Driven two-mode Jaynes–Cummings model: third level of a sector

A doublet (σz = ±1, σ₊ = σ₋† = |↑⟩⟨↓|) couples to untruncated oscillators a and b. In units of a's quantum,
H = a†a + b†b + σz + 0.4(abσ₊ + a†b†σ₋) + 1.5(σ₊ + σ₋).
Enclose the third-lowest eigenvalue E among the states that H connects to |1,0,↓⟩ (one quantum in a, none in b).

Bounds are rounded outwards (lower ones down, upper ones up). Gaps come from the printed numbers.

abσ₊ annihilates |1,0,↓⟩, and σ₊ and a†b†σ₋ alternately generate |1,0,↓⟩, |1,0,↑⟩, |2,1,↓⟩, |2,1,↑⟩, |3,2,↓⟩, …. In this chain d(n) = ⟨n|H|n⟩ and β(n) = ⟨n−1|H|n⟩², counting sites from 0.
|j+1,j,↓⟩: d(2j) = (j+1) + j − 1 = 2j, β(2j) = 0.16j(j+1).
|j+1,j,↑⟩: d(2j+1) = (j+1) + j + 1 = 2j + 2, β(2j+1) = 2.25.
Thus d = 0, 2, 2, 4, 4, 6, 6, 8, … and β = 0, 2.25, 0.32, 2.25, 0.96, 2.25, 1.92, 2.25, ….

For any weight q > 0, a link can lower the energy by at most qψ(n)² + (β/q)ψ(n−1)², by a completed square. So H ≥ diag R, with R(n) = d(n) − q(n) − β(n+1)/q(n+1) and q(0) = 0. For the tail, q(2j) = 0.5(j+1) and q(2j+1) = 2 give, for n ≥ 1,
R(2j) = 2j − 0.5(j+1) − 1.125 = 1.5j − 1.625,
R(2j+1) = 2j + 2 − 2 − 0.32(j+1) = 1.68j − 0.32.
Beyond site 9, R(n) ≥ R(10) = 5.875 ≥ x = 2.688, so there the pivots of H − x, eliminated inwards by p(n) = d(n) − x − β(n+1)/p(n+1), are at least q(n). From q(10) = 3, rounding down:
p(9): 7.312 − 4.8/3 → 5.712
p(8): 5.312 − 2.25/5.712 → 4.918
p(7): 5.312 − 3.2/4.918 → 4.661
p(6): 3.312 − 2.25/4.661 → 2.829
p(5): 3.312 − 1.92/2.829 → 2.633
p(4): 1.312 − 2.25/2.633 → 0.457
p(3): 1.312 − 0.96/0.457 → −0.789
p(2): −0.688 + 2.25/0.789 → 2.163
p(1): −0.688 − 0.32/2.163 → −0.836
p(0): −2.688 + 2.25/0.836 → 0.003
With two negative pivots, Sylvester's law of inertia allows at most two levels below x, so E ≥ 2.688.

Cutting the chain after site 9 can only raise each level (Ritz). At x = 2.69, rounding up:
p(9): 7.31 → 7.31
p(8): 5.31 − 2.25/7.31 → 5.003
p(7): 5.31 − 3.2/5.003 → 4.671
p(6): 3.31 − 2.25/4.671 → 2.829
p(5): 3.31 − 1.92/2.829 → 2.632
p(4): 1.31 − 2.25/2.632 → 0.456
p(3): 1.31 − 0.96/0.456 → −0.795
p(2): −0.69 + 2.25/0.795 → 2.141
p(1): −0.69 − 0.32/2.141 → −0.839
p(0): −2.69 + 2.25/0.839 → −0.008
Three are negative, so E < 2.69.

Likewise, with more digits and enough sites to converge, for levels 1 to 4:
level | uncoupled | lower | upper
1 | 0 | −0.8341 | −0.8340
2 | 2 | 1.0281 | 1.0282
3 | 2 | 2.6886 | 2.6887
4 | 4 | 3.0247 | 3.0248
Levels 3 and 4 stay at least 0.336 apart.

Levels 2 to 4 have the mean spacing D ≈ 0.998. Each row is a separate certificate, whose pivots keep more digits than the worked ones.
last site kept | lower (pivots) | upper (chain cut there) | gap/D | time
2 | 1.36 (tail) | 3.05 | 1.7 | 3 ms
3 | 1.37 (tail) | 2.89 | 1.5 | 3 ms
5 | 2.649 | 2.745 | 0.096 | 2 ms
7 | 2.6864 | 2.6902 | 0.0038 | 2 ms
10 | 2.6886101 | 2.6886125 | 2.4e-6 | 2 ms
12 | 2.6886119445 | 2.6886119501 | 5.6e-9 | 3 ms
(tail): set by the least R further out.

The uncertified eigenvector's largest weights are 35% on |3,2,↓⟩, 31% on |1,0,↑⟩ and 11% on |3,2,↑⟩, with ⟨a†a⟩ ≈ 2.12, ⟨b†b⟩ ≈ 1.12 and ⟨σz⟩ ≈ 0.006.